Density-matrix bounds for isocyanic acid (HNCO) as the C–N bond stretches, (10e, 9o)

The model geometry is planar Cs, with these bond lengths in Å: C–N 1.21; C–O 1.16; N–H 0.99. Angles: N–C–O 180°, H–N–C 133°. From there C–N is set to r = 1, 1.21, 1.5, 1.8, 2.1, 2.4 and 3 Å, the pieces moving rigidly. At each point H is the Coulomb Hamiltonian of 10 electrons in the 9 natural orbitals of a ¹A′ CASSCF/cc-pVDZ solution, with 6 inner orbitals (6 a′) kept full. This finite model is defined by its integrals in double precision, and its lower bounds say nothing about the continuum.

Orbitals at 1.21 Å (Cs labels; main atomic weights; outer means beyond the valence shells):
1 (a″): π(C–N, C–O); C 2p 43%, N 2p 42%
2 (a′): σ(C–O); O 2p 60%, C 2p 17%
3 (a′): in-plane π(C–N, C–O); N 2p 41%, C 2p 36%
4 (a″): nonbonding π; O 2p 65%, N 2p 33%
5 (a′): mixed; O 2p 63%, N 2p 28%
6 (a′): in-plane π*(C–N, C–O); C 2p 56%, O 2p 19%
7 (a″): π*(C–N, C–O); C 2p 55%, N 2p 23%
8 (a′): σ*(C–O); C 2s 40%, O 2p 21%, C 2p 12%, non-valence 13%
9 (a′): outer

E(r) is H's lowest singlet eigenvalue, in millihartree (mEh) from −167.772 hartree. The correlation energy will mean its depth below the restricted Hartree–Fock solution of H that is reached from Φ, the closed-shell determinant of these orbitals with most weight in that state. How do the lower bounds hold up along this path, and do MP2 or coupled cluster fall below them?

Energy bounds are rounded outwards (lower ones down, upper ones up), and MP2, CCSD and CCSD(T) energies towards E. The bounds' gaps, and the percentages that follow, come from the printed numbers.

⟨H⟩ is linear in the one- and two-electron density matrices (the moments), so its minimum under conditions that every state obeys is a lower bound, here certified in interval arithmetic. The minimizing moments are called the optimum. With annihilators a, occupations n = a†a and their total N, ⟨B†B⟩ ≥ 0 for any linear combination B of monomials aa (D), a†a† (Q) or a†a (G). For aaa (T1) or a†aa (T2), the three-electron terms cancel in ⟨B†B + BB†⟩ ≥ 0. The moments are spin-invariant, and obey the sum rules ⟨X(N − 10)⟩ = ⟨XS_z⟩ = 0 for X = 1 or a†a.

Full CI gives the trial state Ψ (¹A′), which is numerically exact, so the gaps below are the lower bounds' own slack.
r | natural occupations | weight of Φ | correlation energy | E ≤
1 Å | 1.99 1.98 1.98 1.97 1.96 0.05 0.04 0.02 0.01 | 0.94 | 131 | −23.711
1.21 Å | 1.98 1.98 1.97 1.96 1.96 0.06 0.05 0.02 0.01 | 0.93 | 146 | −147.515
1.5 Å | 1.98 1.97 1.96 1.95 1.95 0.08 0.06 0.04 0.02 | 0.91 | 171 | −72.555
1.8 Å | 1.98 1.96 1.95 1.94 1.93 0.09 0.08 0.06 0.02 | 0.88 | 173 | 16.49
2.1 Å | 1.98 1.98 1.95 1.95 1.74 0.26 0.06 0.05 0.02 | 0.81 | 155 | 40.514
2.4 Å | 1.99 1.98 1.95 1.95 1.35 0.65 0.05 0.05 0.02 | 0.63 | 160 | 25.150
3 Å | 1.99 1.98 1.95 1.95 1.07 0.93 0.05 0.05 0.02 | 0.50 | 167 | 9.006

Lower bounds, with each gap as a share of the correlation energy:
r | DQ | DQG | DQG+T1 | DQG+T1+T2
1 Å | −647 (476%) | −33.47 (7.4%) | −28.84 (3.9%) | −24.126 (0.32%)
1.21 Å | −852 (483%) | −159.48 (8.2%) | −154.02 (4.5%) | −148.108 (0.41%)
1.5 Å | −1093 (597%) | −93.9 (12%) | −83.00 (6.1%) | −73.970 (0.83%)
1.8 Å | −1305 (764%) | −14.4 (18%) | 0.92 (9.0%) | 14.01 (1.4%)
2.1 Å | −1459 (967%) | 12.7 (18%) | 27.36 (8.5%) | 38.976 (0.99%)
2.4 Å | −1477 (939%) | 7.29 (11%) | 17.34 (4.9%) | 24.211 (0.59%)
3 Å | −1525 (919%) | −4.50 (8.1%) | 3.13 (3.5%) | 8.277 (0.44%)
mean seconds | 0.9 | 1.5 | 3.3 | 30

Next is the DQG optimum, uncertified. An eigenvalue is the least value of a condition's mean square over B with coefficients of norm 1 (– if above −10⁻⁵). At 2.1 Å, 2.4 Å and 3 Å another singlet is so close that the optimum may resemble a mixture of states.
r | DQG gap | largest difference from Ψ's occupations | T1 eigenvalue | T2 eigenvalue | gap closed by T1
1 Å | 9.759 | 0.0096 | −0.0033 | −0.0059 | 47%
1.21 Å | 11.965 | 0.012 | −0.0048 | −0.0076 | 46%
1.5 Å | 21.345 | 0.017 | −0.010 | −0.016 | 51%
1.8 Å | 30.89 | 0.046 | −0.018 | −0.028 | 50%
2.1 Å | 27.814 | 0.075 | −0.019 | −0.032 | 53%
2.4 Å | 17.86 | 0.027 | −0.015 | −0.023 | 56%
3 Å | 13.506 | 0.029 | −0.013 | −0.023 | 56%

At 1.21 Å, Ψ has the leading weights |222220000⟩ 0.930, |222111100⟩ 0.014, |222020200⟩ 0.0070 (digits are occupations of that point's natural orbitals, in order). The DQG optimum violates T2, for example on orbitals 1 [π(C–N, C–O)], 4 [nonbonding π] and 7 [π*(C–N, C–O)]. Take B₁ = a†₇↓a₄↑a₁↑, B₂ = a†₄↓a₇↑a₁↑ and B₃ = a†₁↓a₇↑a₄↑ (braces are anticommutators).
rounded mean of | Ψ | DQG
{B₁†, B₁} = n₁↑n₄↑(1−n₇↓) + (1−n₁↑)(1−n₄↑)n₇↓ = n₇↓ + n₁↑n₄↑ − n₁↑n₇↓ − n₄↑n₇↓ | 0.9578 | 0.9599
{B₂†, B₂} = n₁↑(1−n₄↓)n₇↑ + (1−n₁↑)n₄↓(1−n₇↑) | 0.0086 | 0.0099
{B₃†, B₃} = (1−n₁↓)n₄↑n₇↑ + n₁↓(1−n₄↑)(1−n₇↑) | 0.0041 | 0.0056
{B₁†, B₂} = −[n₁↑ + (1−n₁↑)]a†₄↑a†₄↓a₇↓a₇↑ = −a†₄↑a†₄↓a₇↓a₇↑ | 0.0843 | 0.0976
{B₁†, B₃} = [n₄↑ + (1−n₄↑)]a†₁↑a†₁↓a₇↓a₇↑ = a†₁↑a†₁↓a₇↓a₇↑ | −0.0558 | −0.0665
{B₂†, B₃} = −[n₇↑ + (1−n₇↑)]a†₁↑a†₁↓a₄↓a₄↑ = −a†₁↑a†₁↓a₄↓a₄↑ | −0.0049 | −0.0052
For B = B₁ − 6B₂ + 4B₃, the last column gives ⟨B†B + BB†⟩ = 0.9599 + 36×0.0099 + 16×0.0056 − 12×0.0976 − 8×0.0665 + 48×0.0052 = −0.0477, against 0.1102 in Ψ. Alone, this 3×3 block gives E ≥ −159.44, closing 0.3% of the gap.

That optimum also violates T1, for example on orbitals 1 [π(C–N, C–O)], 4 [nonbonding π] and 7 [π*(C–N, C–O)]. Take B₁ = a₄↓a₄↑a₁↑ and B₂ = a₇↓a₇↑a₁↑.
rounded mean of | Ψ | DQG
{B₁†, B₁} = n₁↑n₄↑n₄↓ + (1−n₁↑)(1−n₄↑)(1−n₄↓) = 1 − n₁↑ − n₄↑ − n₄↓ + n₁↑n₄↑ + n₁↑n₄↓ + n₄↑n₄↓ | 0.9624 | 0.9618
{B₂†, B₂} = n₁↑n₇↑n₇↓ + (1−n₁↑)(1−n₇↑)(1−n₇↓) | 0.0088 | 0.0084
{B₁†, B₂} = [n₁↑ + (1−n₁↑)]a†₄↑a†₄↓a₇↓a₇↑ = a†₄↑a†₄↓a₇↓a₇↑ | −0.0843 | −0.0976
In the last column the cross term's size exceeds the Cauchy–Schwarz limit √(0.9618×0.0084) = 0.0899. For B = B₁ + 8B₂, ⟨B†B + BB†⟩ = 0.9618 + 64×0.0084 − 16×0.0976 = −0.0622, against 0.1768 in Ψ. Alone, this 2×2 block gives E ≥ −159.45, closing 0.3% of the gap.

At 1.8 Å, where the DQG gap is largest in mEh, Ψ has the leading weights |222220000⟩ 0.884, |222111100⟩ 0.026, |222200200⟩ 0.012. The DQG optimum violates T1, for example on orbitals 2 [π(C–O)], 4 [π on N] and 6 [π*(C–N, C–O)]. For B = a₆↑a₄↑a₂↑, {B†, B} = n₂↑n₄↑n₆↑ + (1−n₂↑)(1−n₄↑)(1−n₆↑) = 1 − n₂↑ − n₄↑ − n₆↑ + n₂↑n₄↑ + n₂↑n₆↑ + n₄↑n₆↑ has the mean 0.004 in Ψ, but −0.006 in that optimum. Alone, this inequality gives E ≥ −14.1, closing 1.0% of the gap.

That optimum also violates T2, for example on orbitals 2 [π(C–O)], 3 [in-plane π(C–O)], 4 [π on N], 6 [π*(C–N, C–O)] and 8 [in-plane π*(C–O)]. Take B₁ = a†₃↑a₄↑a₂↑ and B₂ = a†₈↑a₆↑a₄↑.
rounded mean of | Ψ | DQG
{B₁†, B₁} = n₂↑(1−n₃↑)n₄↑ + (1−n₂↑)n₃↑(1−n₄↑) = n₃↑ − n₂↑n₃↑ + n₂↑n₄↑ − n₃↑n₄↑ | 0.023 | 0.038
{B₂†, B₂} = n₄↑n₆↑(1−n₈↑) + (1−n₄↑)(1−n₆↑)n₈↑ | 0.019 | 0.003
{B₁†, B₂} = −[n₄↑ + (1−n₄↑)]a†₂↑a†₈↑a₆↑a₃↑ = −a†₂↑a†₈↑a₆↑a₃↑ | −0.017 | −0.022
In the last column the cross term's size exceeds the Cauchy–Schwarz limit √(0.038×0.003) = 0.011. For B = B₁ + 2B₂, ⟨B†B + BB†⟩ = 0.038 + 4×0.003 − 4×0.022 = −0.038, against 0.031 in Ψ. Alone, this 2×2 block gives E ≥ −14.1, closing 1.0% of the gap.

At 3 Å, Ψ has the leading weights |222220000⟩ 0.502, |222202000⟩ 0.437, |221120110⟩ 0.0084. The DQG optimum violates T1, for example on orbitals 1 [on C], 4 [in-plane π(C–O)] and 7 [in-plane π*(C–O)]. Take B₁ = a₇↑a₁↓a₁↑ and B₂ = a₇↑a₄↓a₄↑.
rounded mean of | Ψ | DQG
{B₁†, B₁} = n₁↑n₁↓n₇↑ + (1−n₁↑)(1−n₁↓)(1−n₇↑) = 1 − n₁↑ − n₁↓ − n₇↑ + n₁↑n₁↓ + n₁↑n₇↑ + n₁↓n₇↑ | 0.026 | 0.019
{B₂†, B₂} = n₄↑n₄↓n₇↑ + (1−n₄↑)(1−n₄↓)(1−n₇↑) | 0.003 | −0.001
{B₁†, B₂} = [n₇↑ + (1−n₇↑)]a†₁↑a†₁↓a₄↓a₄↑ = a†₁↑a†₁↓a₄↓a₄↑ | 0.006 | 0.010
The last column's −0.001 for B₂ is already impossible, and the cross term makes it worse. For B = B₁ − 2B₂, ⟨B†B + BB†⟩ = 0.019 − 4×0.001 − 4×0.010 = −0.025, against 0.014 in Ψ. Alone, this 2×2 block, the better of two tried, gives E ≥ −4.08, closing 3.1% of the gap.

MP2, CCSD (iterated from the CISD amplitudes) and CCSD(T) are floating-point values for the same H, on the restricted Hartree–Fock solution that Φ relaxes to.
r | HOMO–LUMO gap (hartree) | MP2 | CCSD | CCSD(T)
1 Å | 0.90 | −13.9 | −20.2 | −23.19
1.21 Å | 0.81 | −137.3 | −142.5 | −146.81
1.5 Å | 0.64 | −56.2 | −66.3 | −71.36
1.8 Å | 0.59 | 38.6 | 23.4 | 18.16
2.1 Å | 0.52 | 55.7 | 44.9 | 41.63
2.4 Å | 0.51 | 48.5 | 28.8 | 26.09
3 Å | 0.51 | 40.5 | 12.2 | 9.94
All the values shown lie above the upper bounds, and so above E.

One point's lower bound and another's upper bound enclose E(3 Å) − E(1.21 Å), which the trial energies put at 156.521.
conditions | at least | at most | width over that
DQG | −4.50 − (−147.515) = 143.015 | 9.006 − (−159.48) = 168.486 | 16%
DQG+T1 | 3.13 − (−147.515) = 150.645 | 9.006 − (−154.02) = 163.026 | 7.9%
DQG+T1+T2 | 8.277 − (−147.515) = 155.792 | 9.006 − (−148.108) = 157.114 | 0.84%
DQG proves that 1.21 Å is the lowest of these points in this orbital space, whereas DQ cannot rule out 1 Å, 1.5 Å, 1.8 Å, 2.1 Å, 2.4 Å or 3 Å.